Onsager's lower bound for the hassium atom

The hassium atom has 108 electrons and a fixed nucleus, with H = Σᵢ(−½∇ᵢ² − 108/rᵢ) + W (continuum, nonrelativistic, atomic units), where W sums 1/rᵢⱼ over 5778 pairs. Bound its lowest energy E by replacing W with a one-electron potential.

Bounds are rounded outwards (lower ones down, upper ones up). Gaps and percentages come from the printed numbers.

The Hartree–Fock determinant [Rn] 5f¹⁴ 6d⁸ ³F gives E ≤ −37554. Its repulsion, 13995, is a spherical Hartree energy of 14557 less X = 562 for exchange and self-interaction. Dropping W leaves hydrogenic shells with 2, 8, 18, 32 and 48 electrons, so E ≥ −108²(2/2 + 8/8 + 18/18 + 32/32 + 48/50) ≥ −57854.

Smear each electron into a unit cloud ∝ exp(−|x − xᵢ|²/s²). By Newton's theorem two clouds repel by at most 1/rᵢⱼ, and the 108 clouds minus any screening charge σ have positive Coulomb energy, a square that we drop. If σ is a sum of Gaussians with charges q and radii a,

W ≥ Σᵢu(rᵢ) − D,  u(r) = Σq erf(r/√(a² + s²))/r − 1/(√(2π)s),  D = ΣΣqq′/√(π(a² + a′²)).

The electrons are now independent, so E is at least the sum of the 108 lowest levels of −½∇² − 108/r + u, less D. One Gaussian, with q = 79.5, a = 0.2 and s = 0.052, makes u = 79.5 erf(r/√0.042704)/r − 1/(0.052√(2π)) and D = 79.5²/(0.2√(2π)) ≤ 12607.08. Sturm counts bound the levels from below, per electron: 1s² −5406.45, 2s² −1043.39, 2p⁶ −1040.08, 3s² −275.48, 3p⁶ −269.29, 3d¹⁰ −256.23, 4s² −81.19, 4p⁶ −75.49, 4d¹⁰ −63.17, 5s² −42.26, 4f¹⁴ −42.03, 5p⁶ −39.94, 5d¹⁰ −35.36, 5f¹⁴ −28.72, 6s² −28.22, 6p⁶ −27.09, 6d⁸ −24.88, so E ≥ −27202.46 − 12607.08 ≥ −39810.

Mean radii run from 0.014 to 2.1, so let each electron take, at each r, the allowed s that makes u largest. Each row refits the parameters (the first four rows start from the later ones), and its gap is measured from −37554.

Gaussians in σ | total charge | allowed widths | E ≥ | gap | gap/X | seconds
1 | 79.5 | 0.052 | −39810 | 2256 | 4.01 | 0.7
6 | 106.92 | 0.04 | −38839 | 1285 | 2.29 | 1
6 | 106.8 | 0.024, 0.091 | −38361 | 807 | 1.44 | 1
6 | 107.3 | 0.018, 0.049, 0.16 | −38231 | 677 | 1.20 | 1
1 | 78.4 | all | −39405 | 1851 | 3.29 | 0.6
2 | 96.7 | all | −38313 | 759 | 1.35 | 0.7
3 | 103.2 | all | −38134 | 580 | 1.03 | 2
4 | 104.7 | all | −38109 | 555 | 0.988 | 2
5 | 107.4 | all | −38103 | 549 | 0.977 | 3
6 | 107.6 | all | −38102 | 548 | 0.975 | 3

Of the first row's gap, more Gaussians alone remove 43%, free widths alone 18%, and both 76%.

With the single width 0.04, (q, a) = (0.72, 0.036), (4.1, 0.049), (13.8, 0.08), (34.6, 0.2), (36.9, 0.55), (16.8, 1.5) gives D ≤ 13788.37 and, per electron, the lower bounds 1s² −5304.25, 2s² −973.56, 2p⁶ −961.60, 3s² −261.04, 3p⁶ −250.34, 3d¹⁰ −226.11, 4s² −77.20, 4p⁶ −71.37, 4d¹⁰ −59.18, 4f¹⁴ −40.82, 5s² −25.12, 5p⁶ −22.57, 5d¹⁰ −17.64, 6s² −12.05, 5f¹⁴ −11.39, 6p⁶ −11.27, 7s² −10.16, 6d⁶ −10.12, so E ≥ −25050.62 − 13788.37 ≥ −38839.

The last row's (q, a) = (1.5, 0.013), (4.9, 0.034), (13.5, 0.083), (32.5, 0.2), (36.5, 0.53), (18.7, 1.3) gives D ≤ 14510.75 (the unrounded sum of self-energies near 69.0, 282, 876, 2107, 1003, 107 and cross terms near 228, 272, 274, 117, 24.3, 832, 886, 380, 79.5, 2286, 1036, 219, 2363, 521, 549). At a few radii, with one term for each Gaussian and the smeared electron's self-energy last, adding the terms as rounded:

r | best s | u(r) | screened charge 108 − ru
0.01 | 0.0099 | 92 + 152 + 181 + 183 + 78 + 16 − 40 = 662 | 101.4
0.03 | 0.016 | 48 + 121 + 173 + 181 + 78 + 16 − 25 = 592 | 90.2
0.1 | 0.034 | 15.0 + 48.8 + 119.5 + 167.1 + 76.6 + 16.2 − 11.7 = 431.5 | 64.9
0.3 | 0.081 | 5.0 + 16.3 + 45.0 + 103.0 + 69.5 + 15.9 − 4.9 = 249.8 | 33.1
1 | 0.28 | 1.50 + 4.90 + 13.50 + 32.50 + 35.83 + 13.32 − 1.42 = 100.13 | 7.9
3 | 1.1 | 0.50 + 1.63 + 4.50 + 10.83 + 12.16 + 6.15 − 0.36 = 35.41 | 1.8

Its lowest levels, beside those of the bare nucleus:

subshell | electrons | −108²/2n² | level ≥ | running sum
1s | 2 | −5832 | −5184.61 | −10369.22
2s | 2 | −1458 | −934.97 | −12239.16
2p | 6 | −1458 | −911.47 | −17707.98
3s | 2 | −648 | −250.59 | −18209.16
3p | 6 | −648 | −238.24 | −19638.60
3d | 10 | −648 | −214.63 | −21784.90
4s | 2 | −365 | −69.83 | −21924.56
4p | 6 | −365 | −63.70 | −22306.76
4d | 10 | −365 | −52.01 | −22826.86
4f | 14 | −365 | −35.47 | −23323.44
5s | 2 | −233 | −16.65 | −23356.74
5p | 6 | −233 | −13.98 | −23440.62
5d | 10 | −233 | −9.08 | −23531.42
5f | 14 | −233 | −2.84 | −23571.18
6s | 2 | −162 | −2.60 | −23576.38
6p | 6 | −162 | −1.74 | −23586.82
6d | 8 | −162 | −0.47 | −23590.58

So E ≥ −23590.58 − 14510.75 ≥ −38102, and the gap of 548 is 1.5% of the upper bound's size and 3.9% of the repulsion. Deleting each Gaussian in turn, without refitting, costs 69, 376, 1482, 3718, 1554 and 129.

Evaluating each step in the determinant splits the gap (uncertified):

source | first row | last row
smearing | 839 | 237
square: clouds about their spherical mean | 487 | 305
square: that mean minus σ | 775 | 2
the rest: orbital relaxation, mesh and rounding | 155 | 4

The hole energy, u minus the potential of σ, stands in for exchange. Per electron:

orbital | ⟨r⟩ | s there | exchange | hole energy | ratio
1s | 0.014 | 0.011 | −38.2 | −58.3 | 1.5
2s | 0.058 | 0.023 | −16.2 | −28.1 | 1.7
2p | 0.049 | 0.021 | −16.2 | −31.2 | 1.9
3s | 0.14 | 0.043 | −8.59 | −15.5 | 1.8
3p | 0.14 | 0.043 | −8.46 | −16.3 | 1.9
3d | 0.12 | 0.038 | −8.35 | −17.3 | 2.1
4s | 0.30 | 0.081 | −4.72 | −8.64 | 1.8
4p | 0.29 | 0.079 | −4.57 | −8.82 | 1.9
4d | 0.29 | 0.079 | −4.32 | −8.95 | 2.1
4f | 0.26 | 0.071 | −3.97 | −9.06 | 2.3
5s | 0.59 | 0.16 | −2.45 | −4.54 | 1.9
5p | 0.60 | 0.16 | −2.30 | −4.46 | 1.9
5d | 0.64 | 0.17 | −2.00 | −4.19 | 2.1
5f | 0.76 | 0.21 | −1.45 | −3.53 | 2.4
6s | 1.3 | 0.40 | −0.887 | −1.86 | 2.1
6p | 1.4 | 0.43 | −0.751 | −1.67 | 2.2
6d | 2.1 | 0.71 | −0.449 | −1.10 | 2.4

Summed over the determinant's electrons, hole energies overshoot exchange by 40, 114, 150, 151, 68 and 13 in shells n = 1, 2, 3, 4, 5 and 6. The Thomas–Fermi energy −0.768745 × 108^(7/3) = −42701 is provably too low, and with Scott's term 108²/2 it becomes −36869, which is provably too high. The gap is 1845 times the 6d orbital's binding energy, 0.297, far too coarse for ionization energies.